H in an anisotropic trap, m = 1, odd in z: a two-sided bound from Temple's inequality, and the terms that raise the lower bound

An electron moves at distance r from a charge 1 fixed at the origin, and at distance ρ from the z axis. A harmonic trap centred on the origin has frequency 0.5 along z and 0.15 across. E is the lowest level with angular momentum 1 about the z axis that is odd in z. In atomic units
  H = −∇²/2 + V, with V = −1/r + 9ρ²/800 + z²/8.
The task is to bound E from both sides, without a basis set. Proved bounds are rounded outwards at each step, starting from unrounded values. The window and the final percentages come from the printed energies, and a number after “at most” is rounded up.

The configurations are 0 ≤ ρ ≤ r, and V = −1/r + r²/8 − 91ρ²/800. The lowest state is unique and has no nodes beyond those that its symmetry forces, so it is χ times a function of r and ρ, where χ = (x + iy)z. As ∇²χ = 0, ∇²(χf) = χΔf, where Δf = ∇²f + 2∇χ·∇f/χ. Then
  |∇r|² = 1, |∇ρ|² = 1, ∇r·∇ρ = ρ/r, Δr = 6/r, Δρ = 3/ρ.

Let E₁ be the next level among states of this form, or the start of their continuum if there is none. On these states (H − E)(H − E₁) ≥ 0, as no level lies between. For a trial state with mean ⟨H⟩ < E₁ and variance σ² = ⟨H²⟩ − ⟨H⟩², that gives
  ⟨H⟩ − σ²/(E₁ − ⟨H⟩) ≤ E ≤ ⟨H⟩ (Temple's inequality).
E₁ may be replaced by a proved lower bound that is still above ⟨H⟩, but not by a variational estimate, which is too high. So first bound E₁ from below.

Share the kinetic energy between K = −κ∇²/2 − 1/r and L = −η²∇²/2 + 9ρ²/800 + z²/8, with κ + η² = 1.
Take K first. This is hydrogen-like, with levels −1/(2κn²), and among all states with this symmetry there is one with n = 3 below those with n = 4. So its two lowest levels are at least K₀ = −1/(18κ) and K₁ = −1/(32κ).
Now take L. This is an oscillator with frequencies 0.15η across the axis and 0.5η along it. So its two lowest levels are at least L₀ = 1.05η and L₁ = 1.35η.
By Weyl's inequality, E₁ is at least K₁ + L₀ and at least K₀ + L₁. Scan η from 0 to 0.95 in steps of 0.05. Some of the results, including the best, are:
  η | K₁ + L₀ | K₀ + L₁
  0 | −0.032 | −0.056
  0.3 | 0.280 | 0.343
  0.6 | 0.581 | 0.723
  0.9 | 0.780 | 0.922
  0.85 | 0.779 | 0.947
The best is η = 0.85, which proves E₁ ≥ 0.947.

Another way is to use 1/r ≤ 1/ρ, where ρ is the distance from the axis, and leave out the trap across it. The motions along and across the axis then separate. Across it, there is a two-dimensional hydrogen-like atom, with levels −1/(2n²), and with this angular momentum the lowest two have n = 3/2 and 5/2, and are −2/9 and −2/25. Along it, there is an oscillator of frequency 0.5, whose two lowest levels of this symmetry are 0.75 and 1.75. Exciting one or the other gives at least 0.670 or 1.527, which proves E₁ ≥ 0.670.

The better of these is E₁ ≥ 0.947. Now take ψ = χP exp(−S). For any function g,
  H(χg exp(−S)) = χ(Wg + ∇S·∇g − Δg/2) exp(−S), with W = V + ΔS/2 − |∇S|²/2.
The variance is the mean square of Hψ/ψ − ⟨H⟩, the deviation of the local energy. Each round shows how much of it lies in a few regions, but chooses its term by scanning a fixed list of 18 terms for P and 3 for S, with S limited to three terms in all. A constant in a denominator is tried at two values, and the better is used. Terms are ranked by the lower bound that they give. The best term, one of the next four, the one with the lowest ⟨H⟩ and a few drawn at random are shortlisted and optimized more thoroughly, and the best of them is kept. A large variational calculation, which is no part of the proof, is done first to set the regions and the constants, to measure gains and to judge when to stop.
The tables below are only computed. Those of the shortlists use unrounded values, and leave out near-ties with the best. For each state that is kept, P is optimized again after S is rounded, and ⟨H⟩ and σ² are enclosed by quadrature with rigorous error bounds.

Start with S = 1.23r and P = 1. The local energy is
  W = 2.69/r − 0.75645 + 0.125r² − 0.11375ρ²,
so its mean and variance follow from those of its terms, which are shown rounded:
  term | mean | covariances with the terms so far
  1/r | 0.41000 | 0.033620
  r² | 9.2538 | −0.9485, 51.991
  ρ² | 5.2879 | −0.54201, 29.709, 24.466
Then ⟨H⟩ ≈ 0.90168 and σ² ≤ 0.222. Temple's correction is at most 0.222/0.0453 ≤ 4.91, which proves −4.01 ≤ E ≤ 0.9017.

Round 1. Of four regions, which may overlap, those with the most variance are:
  region | probability | share of σ² | mean deviation there
  r < 2 | 23% | 32% | 0.30
  r > 5 | 4% | 28% | 0.8
  ρ < 1.5 | 29% | 36% | 0.29
With S = αr, some shortlisted terms for P have these values of ∇S·∇g − Δg/2:
  g = ρ²/(5 + r): −4/(5 + r) + 2αρ²/(r(5 + r)) + 5ρ²/(r(5 + r)²) − αρ²/(5 + r)² − ρ²/(5 + r)³
  g = r²ρ²: −4r² − 11ρ² + 4αrρ²
  g = ρ²/(r(5 + r)): −4/(r(5 + r)) + 4ρ²/(r³(5 + r)) + αρ²/(r²(5 + r)) + 4ρ²/(r²(5 + r)²) − αρ²/(r(5 + r)²) − ρ²/(r(5 + r)³)
  g = r: α − 3/r
With all the parameters optimized again for each shortlisted term:
  term | its coefficient | ⟨H⟩ | σ² | lower bound
  ρ²/(5 + r) in P | 4.4 | 0.7943 | 0.102 | 0.129
  r²ρ² in P | −0.00036 | 0.8999 | 0.206 | −3.48
  ρ²/(r(5 + r)) in P | 5.1 | 0.8194 | 0.148 | −0.34
  r² − ρ² in S | 0.17 | 0.7599 | 0.0185 | 0.661
  r in P | −11 | 0.8587 | 0.106 | −0.34
Keep r² − ρ² in S. Rounded, S = 0.7r + 0.17(r² − ρ²) and P = 1.
Then ⟨H⟩ ≈ 0.7618 and σ² ≤ 0.0188. Temple's correction is at most 0.0188/0.185 ≤ 0.102, which proves 0.659 ≤ E ≤ 0.762.

Round 2. Of four regions, which may overlap, those with the most variance are:
  region | probability | share of σ² | mean deviation there
  r > 5 | 16% | 51% | 0.18
  ρ < 1.5 | 10% | 29% | 0.07
  ρ > 5 | 12% | 48% | 0.21
With S = αr + β(r² − ρ²), some shortlisted terms for P have these values of ∇S·∇g − Δg/2:
  g = ρ⁴/r²: −12ρ²/r² + 11ρ⁴/r⁴ + 2αρ⁴/r³ − 4βρ⁴/r² + 4βρ⁶/r⁴
  g = ρ²/(20 + r²): −4/(20 + r²) + 2αρ²/(r(20 + r²)) + 11ρ²/(20 + r²)² − 2αrρ²/(20 + r²)² − 4βr²ρ²/(20 + r²)² + 4βρ⁴/(20 + r²)² − 4r²ρ²/(20 + r²)³
With all the parameters optimized again for each shortlisted term:
  term | its coefficient | ⟨H⟩ | σ² | lower bound
  ρ⁴/r² in P | −0.0093 | 0.752569 | 0.0116 | 0.6927
  r² in S | 0.071 | 0.739547 | 1.96×10⁻⁴ | 0.73860
  ρ²/(20 + r²) in P | −1.2 | 0.748431 | 0.00872 | 0.7045
Keep r² in S. Rounded, S = 0.29r + 0.153(r² − ρ²) + 0.071r² and P = 1.
Then ⟨H⟩ ≈ 0.7395526 and σ² ≤ 1.99×10⁻⁴. Temple's correction is at most 1.99×10⁻⁴/0.207 ≤ 9.62×10⁻⁴, which proves 0.738590 ≤ E ≤ 0.739553.

Round 3. Of four regions, which may overlap, those with the most variance are:
  region | probability | share of σ² | mean deviation there
  r < 2 | 9% | 19% | −0.003
  r > 5 | 6% | 25% | −0.010
  ρ < 1.5 | 11% | 29% | −0.017
With S = αr + β(r² − ρ²) + γr², some shortlisted terms for P have these values of ∇S·∇g − Δg/2:
  g = r²ρ²: −4r² − 11ρ² + 4αrρ² + 4βr²ρ² − 4βρ⁴ + 8γr²ρ²
  g = ρ²/r: −4/r + 4ρ²/r³ + αρ²/r² − 2βρ²/r + 2βρ⁴/r³ + 2γρ²/r
  g = rρ²: −4r − 5ρ²/r + 3αρ² + 2βrρ² − 2βρ⁴/r + 6γrρ²
  g = r²: −7 + 2αr + 4βr² − 4βρ² + 4γr²
With all the parameters optimized again for each shortlisted term:
  term | its coefficient | ⟨H⟩ | σ² | lower bound
  r²ρ² in P | 0.00011 | 0.7395066 | 1.74×10⁻⁴ | 0.738669
  ρ²/r in P | −0.041 | 0.7394263 | 4.92×10⁻⁵ | 0.739189
  ρ²/(5 + r²) in P | −0.18 | 0.7394121 | 2.78×10⁻⁵ | 0.739278
  rρ² in P | 0.0040 | 0.7394748 | 1.11×10⁻⁴ | 0.738939
  r² in P | 0.014 | 0.7395680 | 1.93×10⁻⁴ | 0.738636
Keep ρ²/(5 + r²) in P. Rounded, S = 0.25r + 0.163(r² − ρ²) + 0.071r² and P = 1 − 0.17ρ²/(5 + r²).
Then ⟨H⟩ ≈ 0.7394133 and σ² ≤ 2.86×10⁻⁵. Temple's correction is at most 2.86×10⁻⁵/0.207 ≤ 1.39×10⁻⁴, which proves 0.739274 ≤ E ≤ 0.739414.

Round 4. Of four regions, which may overlap, those with the most variance are:
  region | probability | share of σ² | mean deviation there
  r < 2 | 9% | 35% | 0.001
  r > 5 | 6% | 23% | 0.001
  ρ < 1.5 | 11% | 50% | −0.003
With S = αr + β(r² − ρ²) + γr², some shortlisted terms for P have these values of ∇S·∇g − Δg/2:
  g = 1/(2 + r): 3/(r(2 + r)²) − α/(2 + r)² − 2βr/(2 + r)² + 2βρ²/(r(2 + r)²) − 2γr/(2 + r)² − 1/(2 + r)³
With all the parameters optimized again for each shortlisted term:
  term | its coefficient | ⟨H⟩ | σ² | lower bound
  ρ²/r in P | no gain (meaning under about 1% of what is left to gain)
  ρ²/(20 + r²) in P | 0.091 | 0.7394144 | 2.67×10⁻⁵ | 0.739286
  1/(2 + r) in P | 0.69 | 0.7394149 | 1.90×10⁻⁵ | 0.739323
  ρ⁴/(2 + r)² in P | 0.0071 | 0.7394031 | 1.56×10⁻⁵ | 0.739328
Keep ρ⁴/(2 + r)² in P. Rounded, S = 0.253r + 0.157(r² − ρ²) + 0.075r² and P = 1 − 0.15ρ²/(5 + r²) + 0.007ρ⁴/(2 + r)².
Then ⟨H⟩ ≈ 0.73940357 and σ² ≤ 1.59×10⁻⁵. Temple's correction is at most 1.59×10⁻⁵/0.207 ≤ 7.69×10⁻⁵, which proves 0.7393266 ≤ E ≤ 0.7394036.

Round 5. Of four regions, which may overlap, those with the most variance are:
  region | probability | share of σ² | mean deviation there
  r < 2 | 9% | 61% | 0.003
  r > 5 | 6% | 20% | 0.0027
  ρ < 1.5 | 11% | 63% | 0.0016
With S = αr + β(r² − ρ²) + γr², some shortlisted terms for P have these values of ∇S·∇g − Δg/2:
  g = r² − ρ²: −3 + 2αr − 2αρ²/r + 4βr² − 4βρ² + 4γr² − 4γρ²
With all the parameters optimized again for each shortlisted term:
  term | its coefficient | ⟨H⟩ | σ² | lower bound
  r² in P | −0.0092 | 0.73940091 | 9.17×10⁻⁶ | 0.7393567
  1/(2 + r) in P | 0.78 | 0.73940259 | 4.67×10⁻⁶ | 0.7393801
  ρ²/r in P | no gain
  r² − ρ² in P | 0.033 | 0.73939993 | 4.58×10⁻⁶ | 0.7393779
Keep 1/(2 + r) in P, although r² − ρ² in P gives a lower ⟨H⟩. Rounded, S = 0.184r + 0.158(r² − ρ²) + 0.0808r² and P = 1 − 0.185ρ²/(5 + r²) + 0.008ρ⁴/(2 + r)² + 0.77/(2 + r).
Then ⟨H⟩ ≈ 0.73940254 and σ² ≤ 4.76×10⁻⁶. Temple's correction is at most 4.76×10⁻⁶/0.207 ≤ 2.30×10⁻⁵, which proves 0.7393795 ≤ E ≤ 0.7394026.
Only five rounds were planned, so stop here.

The window is 2.3×10⁻⁵ wide. The large variational calculation gives E ≈ 0.7393984 and E₁ ≤ 1.103 (computed). So 82% of the window lies below E, and a better bound on E₁ could cut Temple's correction by at most 43%.